A lower bound worked in full for thionyl fluoride (SOF₂), (4e, 4o)

The model geometry is Cs, with these bond lengths in Å: each S–F 1.62; S–O 1.44. Angles: F1–S–F2 93°, F1–S–O 107°. H is the Coulomb Hamiltonian of 4 electrons in the 4 natural orbitals of a ¹A′ CASSCF/def2-SVP solution, with 19 inner orbitals (13 a′, 6 a″) kept full.

Orbitals (Cs labels; main atomic weights):
1 (a′): σ(S–F); F 2p 67%, S 3p 23%
2 (a″): σ(S–F); F 2p 78%, S 3p 13%
3 (a′): σ*(S–F); S 3p 39%, F 2p 24%, non-valence 14%
4 (a″): mixed; S 3p 44%, F 2p 15%, non-valence 29%

With E_pq = Σ_σ a†_pσ a_qσ, and leaving out the constant energy of the nuclei and inner orbitals, H = Σ h_pq E_pq + ½ Σ (pq|rs)(E_pq E_rs − δ_qr E_ps). The integrals below, rounded to whole millihartrees (mEh), define this finite model, whose lower bounds say nothing about the continuum. Those not related to them by permutation symmetry are zero.
h₁₁ = −2182, h₂₂ = −2204, h₃₃ = −1416, h₄₄ = −1193, h₁₃ = −108, h₂₄ = −120
(11|11) = 510, (22|22) = 546, (33|33) = 568, (44|44) = 537, (11|22) = 522, (11|33) = 523, (11|44) = 497, (22|33) = 527, (22|44) = 512, (33|44) = 529
(12|12) = 229, (13|13) = 122, (14|14) = 85, (23|23) = 118, (24|24) = 111, (34|34) = 163
(11|13) = 59, (11|24) = 66, (12|14) = 100, (12|23) = 132, (12|34) = 183, (13|22) = 86, (13|24) = 108, (13|33) = 36, (13|44) = 39, (14|23) = 98, (14|34) = 81, (22|24) = 82, (23|34) = 107, (24|33) = 53, (24|44) = 32

Enclose its lowest singlet energy E by a trial state and a certificate short enough to check.

Energy bounds are rounded outwards (lower ones down, upper ones up), and floors on eigenvalues and the certificate's constant are rounded down. Gaps come from the printed energies.

The determinant Φ with occupations |2200⟩ has E₀ = 2h₁₁ + 2h₂₂ + (11|11) + (22|22) + 4(11|22) − 2(12|12) = −6086. These orthogonal functions have its spin:
E₃₁²Φ/2, with coupling to Φ (13|13) = 122, lies −2h₁₁ + 2h₃₃ − (11|11) + (33|33) − 4(11|22) + 4(22|33) + 2(12|12) − 2(23|23) = 1832 above it
E₃₁E₄₂Φ, with squared norm 4 and coupling to Φ 4(13|24) − 2(14|23) = 236
E₃₂²Φ/2, with coupling to Φ (23|23) = 118
E₄₂²Φ/2, with coupling to Φ (24|24) = 111
E₄₁²Φ/2, with coupling to Φ (14|14) = 85
On Φ and these, H − E₀ has the lower triangle [0; 122, 1832; 236, 66, 8546; 118, 229, −562, 1816; 111, 0, 66, 163, 2201; 85, 163, −562, 0, 229, 2201]. The coefficients 1, −0.05, −0.03, −0.06, −0.04, −0.04 give E ≤ −6086 − 29.8222/1.0129 ≤ −6115.44. Full CI, which is numerically exact, gives E ≤ −6134.723, so the correlation energy E₀ − E is 48.723 mEh.

On 4 electrons, H is a sum over pairs of K = (h + h′)/3 + v, where h and h′ act on the pair's two electrons and v is their repulsion. A singlet has on average 3 singlet and 3 triplet pairs. Each costs at least K's lowest eigenvalue for its spin (the D condition). The normalized pair 11 has 2×(−2182)/3 + 510 = −944.7, and 12 has (−2182 − 2204)/3 + 522 ± 229. Here are K's blocks, as rounded lower triangles, each with a floor on its eigenvalues that was proved by exact elimination.
Singlet 11, 13, 22, 24, 33, 44: [−944.7; 32.5, −554.3; 229.0, 186.7, −923.3; 141.4, 281.0, 59.4, −509.3; 122.0, 0, 118.0, 151.3, −376.0; 85.0, 114.6, 111.0, −11.3, 163.0, −258.3] ≥ −1202.0
Singlet 12, 14, 23, 34: [−711.0; 126.0, −543.0; 182.0, 291.0, −561.7; 206.0, 84.0, 120.0, −177.7] ≥ −872.6
Triplet 12, 14, 23, 34: [−1169.0; −74.0, −713.0; 82.0, 75.0, −797.7; 10.0, −78.0, 94.0, −503.7] ≥ −1203.4
Triplet 13, 24: [−798.3; 85.0, −731.3] ≥ −856.2
So E ≥ −3×1202.0 − 3×1203.4 = −7216.2, a gap of 2220% of the correlation energy.

Holes give the Q condition. The full shell has the Fock elements F₁₁ = −2182 + 510 + 2×522 − 229 + 2×523 − 122 + 2×497 − 85 = 976, F₂₂ = −2204 + 546 + 2×522 − 229 + 2×527 − 118 + 2×512 − 111 = 1006, F₃₃ = −1416 + 568 + 2×523 − 122 + 2×527 − 118 + 2×529 − 163 = 1907, F₄₄ = −1193 + 537 + 2×497 − 85 + 2×512 − 111 + 2×529 − 163 = 2061, F₁₃ = 24 and F₂₄ = 25, and the energy tr(h + F) = −1045. Its 4 holes have −F for h and the same repulsion, and form 3 singlet and 3 triplet pairs.
Singlet 11, 13, 22, 24, 33, 44: [−140.7; 72.1, −316.0; 229.0, 186.7, −124.7; 141.4, 281.0, 104.2, −399.3; 122.0, 39.6, 118.0, 151.3, −703.3; 85.0, 114.6, 111.0, 33.5, 163.0, −837.0] ≥ −972.1
Singlet 12, 14, 23, 34: [90.3; 157.7, −430.3; 210.0, 291.0, −326.0; 206.0, 112.0, 151.7, −630.7] ≥ −712.5
Triplet 12, 14, 23, 34: [−367.7; −42.3, −600.3; 54.0, 75.0, −562.0; 10.0, −50.0, 62.3, −956.7] ≥ −976.5
Triplet 13, 24: [−560.0; 85.0, −621.3] ≥ −681.1
So E ≥ −1045 − 3×972.1 − 3×976.5 = −6890.8, a gap of 1552%.

Subtracting squares first does better. Let γ_pq = ⟨E_pq⟩ and Γ_pq,rs = Σ_στ ⟨a†_pσ a†_qτ a_sτ a_rσ⟩ = Γ_qp,sr = Γ_rs,pq in a real state, so that ⟨H⟩ = Σ h_pq γ_pq + ½ Σ (pr|qs) Γ_pq,rs. ‖B‖² is ⟨B†B⟩ summed over any spin components, P†_pq = a†_p↑a†_q↓ + a†_q↑a†_p↓ (one term if p = q), and σ_pq = a†_p σ a_q with Pauli's matrices.
s₁ = ‖P†₁₂ + 0.87P†₂₃ + 0.59P†₁₄ + 0.12P†₃₄‖² = 4.2388 − 1.3481γ₁₁ − 1.7569γ₂₂ − 0.7713γ₃₃ − 0.3625γ₄₄ − 1.8816γ₁₃ − 1.3888γ₂₄ + Γ₁₂,₁₂ + Γ₁₂,₂₁ + 0.3481Γ₁₄,₁₄ + 0.3481Γ₁₄,₄₁ + 0.7569Γ₂₃,₂₃ + 0.7569Γ₂₃,₃₂ + 0.0144Γ₃₄,₃₄ + 0.0144Γ₃₄,₄₃ + 1.18Γ₁₂,₁₄ + 1.74Γ₁₂,₂₃ + 1.74Γ₁₂,₃₂ + 0.24Γ₁₂,₃₄ + 1.18Γ₁₂,₄₁ + 0.24Γ₁₂,₄₃ + 1.0266Γ₁₄,₂₃ + 1.0266Γ₁₄,₃₂ + 0.1416Γ₁₄,₃₄ + 0.1416Γ₁₄,₄₃ + 0.2088Γ₂₃,₃₄ + 0.2088Γ₂₃,₄₃
s₂ = ‖P†₂₂ + 0.8P†₁₁ + 0.13P†₃₃ + 0.1P†₄₄‖² = 1.6669 − 0.64γ₁₁ − γ₂₂ − 0.0169γ₃₃ − 0.01γ₄₄ + 0.32Γ₁₁,₁₁ + 0.5Γ₂₂,₂₂ + 0.00845Γ₃₃,₃₃ + 0.005Γ₄₄,₄₄ + 0.8Γ₁₁,₂₂ + 0.104Γ₁₁,₃₃ + 0.08Γ₁₁,₄₄ + 0.13Γ₂₂,₃₃ + 0.1Γ₂₂,₄₄ + 0.013Γ₃₃,₄₄
s₃ = ‖P†₁₁ + 0.99P†₁₃ + 0.94P†₂₄ + 0.1P†₃₃‖² = 4.7374 − 1.9801γ₁₁ − 0.8836γ₂₂ − 0.9901γ₃₃ − 0.8836γ₄₄ − 2.178γ₁₃ + 0.5Γ₁₁,₁₁ + 0.9801Γ₁₃,₁₃ + 0.9801Γ₁₃,₃₁ + 0.8836Γ₂₄,₂₄ + 0.8836Γ₂₄,₄₂ + 0.005Γ₃₃,₃₃ + 1.98Γ₁₁,₁₃ + 1.88Γ₁₁,₂₄ + 0.1Γ₁₁,₃₃ + 1.8612Γ₁₃,₂₄ + 0.198Γ₁₃,₃₃ + 1.8612Γ₁₃,₄₂ + 0.188Γ₂₄,₃₃
s₄ = ‖P†₁₂ − 0.88P†₂₃ − 0.41P†₁₄ + 0.1P†₃₄‖² = 3.905 − 1.1681γ₁₁ − 1.7744γ₂₂ − 0.7844γ₃₃ − 0.1781γ₄₄ + 1.842γ₁₃ + 0.996γ₂₄ + Γ₁₂,₁₂ + Γ₁₂,₂₁ + 0.1681Γ₁₄,₁₄ + 0.1681Γ₁₄,₄₁ + 0.7744Γ₂₃,₂₃ + 0.7744Γ₂₃,₃₂ + 0.01Γ₃₄,₃₄ + 0.01Γ₃₄,₄₃ − 0.82Γ₁₂,₁₄ − 1.76Γ₁₂,₂₃ − 1.76Γ₁₂,₃₂ + 0.2Γ₁₂,₃₄ − 0.82Γ₁₂,₄₁ + 0.2Γ₁₂,₄₃ + 0.7216Γ₁₄,₂₃ + 0.7216Γ₁₄,₃₂ − 0.082Γ₁₄,₃₄ − 0.082Γ₁₄,₄₃ − 0.176Γ₂₃,₃₄ − 0.176Γ₂₃,₄₃
s₅ = ‖P†₁₃ + 0.87P†₂₂ + 0.87P†₂₄ + 0.07P†₄₄‖² = 4.2756 − γ₁₁ − 1.5138γ₂₂ − γ₃₃ − 0.7618γ₄₄ − 1.6356γ₂₄ + Γ₁₃,₁₃ + Γ₁₃,₃₁ + 0.37845Γ₂₂,₂₂ + 0.7569Γ₂₄,₂₄ + 0.7569Γ₂₄,₄₂ + 0.00245Γ₄₄,₄₄ + 1.74Γ₁₃,₂₂ + 1.74Γ₁₃,₂₄ + 1.74Γ₁₃,₄₂ + 0.14Γ₁₃,₄₄ + 1.5138Γ₂₂,₂₄ + 0.0609Γ₂₂,₄₄ + 0.1218Γ₂₄,₄₄
s₆ = ‖P†₁₄ − 0.57P†₂₃ − 0.09P†₁₂‖² = 2.666 − 1.0081γ₁₁ − 0.333γ₂₂ − 0.3249γ₃₃ − γ₄₄ − 0.1026γ₁₃ + 0.18γ₂₄ + 0.0081Γ₁₂,₁₂ + 0.0081Γ₁₂,₂₁ + Γ₁₄,₁₄ + Γ₁₄,₄₁ + 0.3249Γ₂₃,₂₃ + 0.3249Γ₂₃,₃₂ − 0.18Γ₁₂,₁₄ + 0.1026Γ₁₂,₂₃ + 0.1026Γ₁₂,₃₂ − 0.18Γ₁₂,₄₁ − 1.14Γ₁₄,₂₃ − 1.14Γ₁₄,₃₂
s₇ = ‖σ₂₃ + 0.95σ₁₄ − 0.13σ₃₂ − 0.1σ₄₁‖² = 0.03γ₁₁ + 0.0507γ₂₂ + 3γ₃₃ + 2.7075γ₄₄ − 1.825Γ₁₄,₁₄ − 0.9125Γ₁₄,₄₁ − 2.0338Γ₂₃,₂₃ − 1.0169Γ₂₃,₃₂ + 0.57Γ₁₁,₄₄ + 0.894Γ₁₂,₃₄ + 0.447Γ₁₂,₄₃ − 3.852Γ₁₃,₂₄ − 1.926Γ₁₃,₄₂ + 0.78Γ₂₂,₃₃
s₈ = ‖σ₁₃ + 0.79σ₂₄ − 0.11σ₃₁ − 0.1σ₄₂‖² = 0.0363γ₁₁ + 0.03γ₂₂ + 3γ₃₃ + 1.8723γ₄₄ − 2.0242Γ₁₃,₁₃ − 1.0121Γ₁₃,₃₁ − 1.2682Γ₂₄,₂₄ − 0.6341Γ₂₄,₄₂ + 0.66Γ₁₁,₃₃ + 0.3738Γ₁₂,₃₄ + 0.7476Γ₁₂,₄₃ − 3.204Γ₁₄,₂₃ − 1.602Γ₁₄,₃₂ + 0.474Γ₂₂,₄₄
s₉ = ‖σ₁₁ + 0.65σ₂₂‖² = 3γ₁₁ + 1.2675γ₂₂ − 3Γ₁₁,₁₁ − 1.3Γ₁₂,₁₂ − 2.6Γ₁₂,₂₁ − 1.2675Γ₂₂,₂₂
s₁₀ = ‖E₂₄ + 0.65E₁₃ + 0.15E₃₁ + 0.13E₄₂‖² = 0.0225γ₁₁ + 0.0169γ₂₂ + 0.4225γ₃₃ + γ₄₄ + 0.445Γ₁₃,₃₁ + 1.0169Γ₂₄,₄₂ + 0.195Γ₁₁,₃₃ + 0.469Γ₁₂,₃₄ + 1.339Γ₁₄,₃₂ + 0.26Γ₂₂,₄₄

In ⟨H⟩ − 209s₁ − 283s₂ − 95s₃ − 66s₄ − 141s₅ − 6.1s₆ − 75.2s₇ − 81.9s₈ − 14.5s₉ − 34s₁₀, these coefficients change:
constant: −4.2388×209 − 1.6669×283 − 4.7374×95 − 3.905×66 − 4.2756×141 − 2.666×6.1 ≥ −2684.55
γ₁₁: −2182 + 1.3481×209 + 0.64×283 + 1.9801×95 + 1.1681×66 + 141 + 1.0081×6.1 − 0.03×75.2 − 0.0363×81.9 − 3×14.5 − 0.0225×34 ≈ −1356.27
γ₂₂: −2204 + 1.7569×209 + 283 + 0.8836×95 + 1.7744×66 + 1.5138×141 + 0.333×6.1 − 0.0507×75.2 − 0.03×81.9 − 1.2675×14.5 − 0.0169×34 ≈ −1162.5
γ₃₃: −1416 + 0.7713×209 + 0.0169×283 + 0.9901×95 + 0.7844×66 + 141 + 0.3249×6.1 − 3×75.2 − 3×81.9 − 0.4225×34 ≈ −1446.87
γ₄₄: −1193 + 0.3625×209 + 0.01×283 + 0.8836×95 + 0.1781×66 + 0.7618×141 + 6.1 − 2.7075×75.2 − 1.8723×81.9 − 34 ≈ −1296.14
γ₁₃: −216 + 1.8816×209 + 2.178×95 − 1.842×66 + 0.1026×6.1 ≈ 263.22
γ₂₄: −240 + 1.3888×209 − 0.996×66 + 1.6356×141 − 0.18×6.1 ≈ 214.04
Γ₁₁,₁₁: 255 − 0.32×283 − 0.5×95 + 3×14.5 = 160.44
Γ₁₂,₁₂: 522 − 209 − 66 − 0.0081×6.1 + 1.3×14.5 ≈ 265.8
Γ₁₂,₂₁: 229 − 209 − 66 − 0.0081×6.1 + 2.6×14.5 ≈ −8.35
Γ₁₃,₁₃: 523 − 0.9801×95 − 141 + 2.0242×81.9 ≈ 454.67
Γ₁₃,₃₁: 122 − 0.9801×95 − 141 + 1.0121×81.9 − 0.445×34 ≈ −44.35
Γ₁₄,₁₄: 497 − 0.3481×209 − 0.1681×66 − 6.1 + 1.825×75.2 ≈ 544.29
Γ₁₄,₄₁: 85 − 0.3481×209 − 0.1681×66 − 6.1 + 0.9125×75.2 ≈ 63.67
Γ₂₂,₂₂: 273 − 0.5×283 − 0.37845×141 + 1.2675×14.5 ≈ 96.52
Γ₂₃,₂₃: 527 − 0.7569×209 − 0.7744×66 − 0.3249×6.1 + 2.0338×75.2 ≈ 468.66
Γ₂₃,₃₂: 118 − 0.7569×209 − 0.7744×66 − 0.3249×6.1 + 1.0169×75.2 ≈ −16.81
Γ₂₄,₂₄: 512 − 0.8836×95 − 0.7569×141 + 1.2682×81.9 ≈ 425.2
Γ₂₄,₄₂: 111 − 0.8836×95 − 0.7569×141 + 0.6341×81.9 − 1.0169×34 ≈ −62.31
Γ₃₃,₃₃: 284 − 0.00845×283 − 0.005×95 ≈ 281.13
Γ₃₄,₃₄: 529 − 0.0144×209 − 0.01×66 ≈ 525.33
Γ₃₄,₄₃: 163 − 0.0144×209 − 0.01×66 ≈ 159.33
Γ₄₄,₄₄: 268.5 − 0.005×283 − 0.00245×141 ≈ 266.74
Γ₁₁,₁₃: 118 − 1.98×95 = −70.1
Γ₁₁,₂₂: 229 − 0.8×283 = 2.6
Γ₁₁,₂₄: 200 − 1.88×95 = 21.4
Γ₁₁,₃₃: 122 − 0.104×283 − 0.1×95 − 0.66×81.9 − 0.195×34 ≈ 22.38
Γ₁₁,₄₄: 85 − 0.08×283 − 0.57×75.2 ≈ 19.5
Γ₁₂,₁₄: 132 − 1.18×209 + 0.82×66 + 0.18×6.1 ≈ −59.4
Γ₁₂,₂₃: 264 − 1.74×209 + 1.76×66 − 0.1026×6.1 ≈ 15.87
Γ₁₂,₃₂: 172 − 1.74×209 + 1.76×66 − 0.1026×6.1 ≈ −76.13
Γ₁₂,₃₄: 216 − 0.24×209 − 0.2×66 − 0.894×75.2 − 0.3738×81.9 − 0.469×34 ≈ 38.85
Γ₁₂,₄₁: 200 − 1.18×209 + 0.82×66 + 0.18×6.1 ≈ 8.6
Γ₁₂,₄₃: 196 − 0.24×209 − 0.2×66 − 0.447×75.2 − 0.7476×81.9 ≈ 37.8
Γ₁₃,₂₂: 264 − 1.74×141 = 18.66
Γ₁₃,₂₄: 366 − 1.8612×95 − 1.74×141 + 3.852×75.2 ≈ 233.52
Γ₁₃,₃₃: 72 − 0.198×95 = 53.19
Γ₁₃,₄₂: 196 − 1.8612×95 − 1.74×141 + 1.926×75.2 ≈ −81.32
Γ₁₃,₄₄: 162 − 0.14×141 = 142.26
Γ₁₄,₂₃: 366 − 1.0266×209 − 0.7216×66 + 1.14×6.1 + 3.204×81.9 ≈ 373.18
Γ₁₄,₃₂: 216 − 1.0266×209 − 0.7216×66 + 1.14×6.1 + 1.602×81.9 − 1.339×34 ≈ 46.45
Γ₁₄,₃₄: 78 − 0.1416×209 + 0.082×66 ≈ 53.82
Γ₁₄,₄₃: 162 − 0.1416×209 + 0.082×66 ≈ 137.82
Γ₂₂,₂₄: 164 − 1.5138×141 ≈ −49.45
Γ₂₂,₃₃: 118 − 0.13×283 − 0.78×75.2 ≈ 22.55
Γ₂₂,₄₄: 111 − 0.1×283 − 0.0609×141 − 0.474×81.9 − 0.26×34 ≈ 26.45
Γ₂₃,₃₄: 214 − 0.2088×209 + 0.176×66 ≈ 181.98
Γ₂₃,₄₃: 106 − 0.2088×209 + 0.176×66 ≈ 73.98
Γ₂₄,₃₃: 214 − 0.188×95 = 196.14
Γ₂₄,₄₄: 64 − 0.1218×141 ≈ 46.83
Γ₃₃,₄₄: 163 − 0.013×283 ≈ 159.32
Sharing each, unrounded, among its equal moments gives new integrals, and a new K.
Singlet 11, 13, 22, 24, 33, 44: [−583.30; 12.47, −524.05; 2.60, 13.19, −581.97; 15.13, 76.10, 15.49, −456.65; 22.38, 99.65, 22.55, 138.69, −402.31; 19.50, 100.59, 26.45, 83.56, 159.32, −330.62] ≥ −586.45
Singlet 12, 14, 23, 34: [−582.14; 10.27, −276.17; 13.74, 209.81, −417.95; 38.32, 139.69, 163.65, −229.68] ≥ −586.47
Triplet 12, 14, 23, 34: [−565.44; 1.67, −403.52; 2.13, 163.36, −384.32; 0.53, 1.87, 18.33, −548.34] ≥ −565.48
Triplet 13, 24: [−435.36; 157.42, −332.04] ≥ −549.38
So E ≥ −2684.55 − 3×586.47 − 3×565.48 = −6140.40, a gap of 12%, and with the short trial state −6140.40 ≤ E ≤ −6115.44.

What each square buys, with the weights optimized afresh each time:
square | E ≥ with those up to it | E ≥ with all but it
s₁ | −6665 | −6676
s₂ | −6357 | −6580
s₃ | −6325.0 | −6243.1
s₄ | −6280.1 | −6260.4
s₅ | −6207.4 | −6252.1
s₆ | −6177.2 | −6138.8
s₇ | −6163.5 | −6172.5
s₈ | −6157.5 | −6163.4
s₉ | −6145.6 | −6155.2
s₁₀ | −6138.7 | −6145.6

A semidefinite program over all squares of aa, a†a† and a†a (DQG) certifies −6134.856 (a gap of 0.27%, in 0.03 s). Adding T1 and T2′, the sums of two squares of cubic operators whose three-electron terms cancel, gives −6134.724 (exact but for rounding).